The best shape of cluster for the spinless t–V model on the triangular lattice at n = 1/3

Spinless fermions move on an infinite two-dimensional lattice. The bond vectors, in the lattice basis, are (1,0), (0,1), (1,1). Each site has six bonds.

  H = Σ_bonds [−t T_ij + V n_i n_j],

with T_ij = c†_i c_j + h.c. and n_i = c†_i c_i. Here t = 1 and V = 2. There are n = 1/3 fermions per site, and e is the ground-state energy per site.

Which of these clusters of seven sites gives the highest lower bound on e? Sites are named by position, so 10 is the site at (1,0).
  (a) 00 01 02 10 21 22 31
  (b) 00 01 02 03 12 21 22
  (c) 00 01 02 10 11 13 22
  (d) 01 02 03 10 11 12 21
  (e) 00 01 02 03 11 12 23
  (f) 01 02 10 11 12 13 22
  (g) 00 01 02 10 11 12 21
  (h) 00 01 02 10 11 12 22
  (i) 00 01 10 11 12 21 22

Bounds are rounded outwards (lower ones down, upper ones up). Gaps come from the printed numbers.

Averaging a ground state over the lattice's symmetries keeps its energy and gives equivalent terms equal means. So if a cluster operator h has the same total coefficient, for each type of term, as one cell of H − μ Σ n_i, then e − (1/3)μ = ⟨h⟩, which is at least the lowest level λ of h over all sectors of particle number. Each bound has its own best μ, and a cluster's means refer to a mixture of the lowest states of h with the right density. A cell has three bonds, so with the sites numbered as listed, equal weights are:
cluster | bonds | shape | weight of a bond | of a site
(a) | 12 14 23 45 56 57 | tree | 1/2 | 1/7
(b) | 12 23 25 34 35 57 67 | triangle, four dangling sites | 3/7 | 1/7
(c) | 12 14 15 23 25 36 45 57 | two triangles, three dangling sites | 3/8 | 1/7
(d) | 12 15 16 23 26 45 47 56 57 | three triangles, one dangling site | 1/3 | 1/7
(e) | 12 15 23 25 26 34 36 56 67 | three triangles, two dangling sites | 1/3 | 1/7
(f) | 12 14 15 25 26 34 45 47 56 57 | four triangles, one dangling site | 3/10 | 1/7
(g) | 12 14 15 23 25 26 36 45 47 56 57 | five triangles | 3/11 | 1/7
(h) | 12 14 15 23 25 26 36 45 56 57 67 | five triangles | 3/11 | 1/7
(i) | 12 13 14 24 25 34 36 45 46 47 57 67 | six triangles | 1/4 | 1/7

Upper bounds come from trial states. Uncorrelated sites, filled at random, have energy 2/3. A Hartree–Fock state in a tripled cell (densities that differ by up to 0.45 on equivalent sites) gives e ≤ −0.5290. Separate strips holding 8/9 of the bonds, in matrix-product states of bond dimension 50, give e ≤ −0.4519. A gap is the distance from a lower bound to −0.5290, relative to the energy 2/3 + 0.5290 ≈ 1.1957 gained over the uncorrelated sites.

Each bound is at its best μ. N lists the particle numbers in one optimal mixture, with uncertified probabilities.
cluster | equal weights | optimized weights | gap | N | seconds
(a) | −1.5811 | −1.4265 | 75% | 2 (0.78), 3 (0.09), 4 (0.12), others (0.01) | 0.2
(b) | −1.4427 | −1.2438 | 60% | 2 (0.67), 3 (0.33) | 0.2
(c) | −1.3754 | −1.0789 | 46% | 2 (0.67), 3 (0.33) | 0.3
(d) | −1.3591 | −1.1018 | 48% | 2 (0.77), 3 (0.12), 4 (0.11) | 0.2
(e) | −1.2255 | −1.0164 | 41% | 2 (0.67), 3 (0.33) | 0.2
(f) | −1.1246 | −0.9035 | 31% | 1 (0.04), 2 (0.60), 3 (0.34), 4 (0.02) | 0.3
(g) | −1.1385 | −0.9035 | 31% | 1 (0.026), 2 (0.617), 3 (0.354), others (0.003) | 0.3
(h) | −1.0934 | −0.8996 | 31% | 1 (0.01), 2 (0.65), 3 (0.34) | 0.2
(i) | −0.9565 | −0.7898 | 22% | 1 (0.344), 3 (0.634), 4 (0.022) | 0.1

Cluster (i) is best either way. Reweighting helps (c) most, by 0.2965.

The weights of (a), at μ = 0.14, round to
  h = −0.33 T_14 − 1.23 T_45 − 1.44(T_56 + T_57)/2 + 1.37 n_1 n_4 + 1.47 n_4 n_5 + 3.16(n_5 n_6 + n_5 n_7)/2 − 0.02 n_1 + 0.1 n_4 + 0.45 n_5 − 0.67(n_6 + n_7)/2.
With 0, 1, 2, … fermions the lowest levels are about 0.00, −1.472, −1.474, −1.474, −1.474, −1.474, 0.03, 5.86. The proved minimum gives e ≥ −1.4745 + 0.14 × 1/3 ≥ −1.4279. A separate certificate, not shown, has less rounded coefficients, and its own minimum over all particle numbers gives −1.4265.

The weights of (h), at μ = 2.23, round to
  h = −0.19 T_12 − 0.02 T_14 − 0.41 T_15 − 0.12 T_23 − 0.45 T_25 − 0.14 T_26 − 0.09 T_36 − 0.5 T_45 − 0.48 T_56 − 0.51 T_57 − 0.09 T_67 + 0.24 n_1 n_2 + 0.25 n_1 n_4 + 1.08 n_1 n_5 − 0.02 n_2 n_3 + 1.22 n_2 n_5 + 0.38 n_2 n_6 + 0.03 n_3 n_6 + 0.75 n_4 n_5 + 1.14 n_5 n_6 + 0.71 n_5 n_7 + 0.22 n_6 n_7 − 0.41 n_1 − 0.45 n_2 + 0.11 n_3 − 0.2 n_4 − 0.64 n_5 − 0.44 n_6 − 0.2 n_7.
The levels are about 0.00, −1.645, −1.645, −1.642, −1.53, −1.27, −0.79, 3.77. The proved minimum gives e ≥ −1.6450 + 2.23 × 1/3 ≥ −0.9017. A separate certificate with less rounded coefficients gives −0.8996.

For (i), at μ = 2.59, h is the sum over rows of the coefficient times the average of the operators.
operators | equal share | mean at equal shares (uncertified) | optimized coefficient, rounded
T_ij, total −3:
  T_12, T_13, T_25, T_36, T_57, T_67 | 1/2 | 0.48 | −0.09
  T_14, T_24, T_34, T_45, T_46, T_47 | 1/2 | 0.30 | −2.91
n_i n_j, total 6:
  n_1 n_2, n_1 n_3, n_2 n_5, n_3 n_6, n_5 n_7, n_6 n_7 | 1/2 | 0.04 | 0.72
  n_1 n_4, n_2 n_4, n_3 n_4, n_4 n_5, n_4 n_6, n_4 n_7 | 1/2 | 0.04 | 5.28
n_i, total −2.59:
  n_1, n_2, n_3, n_5, n_6, n_7 | 6/7 | 0.36 | −2.04
  n_4 | 1/7 | 0.17 | −0.55
The levels are about 0.00, −1.651, −1.60, −1.654, −1.654, −1.645, −1.648, 3.41. The proved minimum gives e ≥ −1.6540 + 2.59 × 1/3 ≥ −0.7907. A separate certificate with less rounded coefficients gives −0.7898. Equal weights let ⟨n_1⟩ exceed ⟨n_4⟩ by 0.19, and the optimum brings both to about 0.33.

The gap 0.2608 of (i) splits among the terms of H by the difference of their uncertified means:
term | coefficient per site | mean in the bound | in the best trial state | part of the gap
T_ij | −3 | 0.3631 | 0.3049 | 0.175
n_i n_j | 6 | 0.0499 | 0.0643 | 0.086

Two shapes can share H, each adding its own λ. Pairing (i) with (a), (b), (c), (d), (e), (f), (g) or (h) gains nothing at this precision.

Result: −0.7898 ≤ e ≤ −0.5290, a gap of 22%. The lower bound comes from the separate certificate for cluster (i).

With V set to zero, the optimized bounds become (a) −1.6005, (b) −1.4958, (c) −1.3805, (d) −1.3932, (e) −1.3298, (f) −1.2586, (g) −1.2586, (h) −1.2553 and (i) −1.1548, so the lead is unchanged.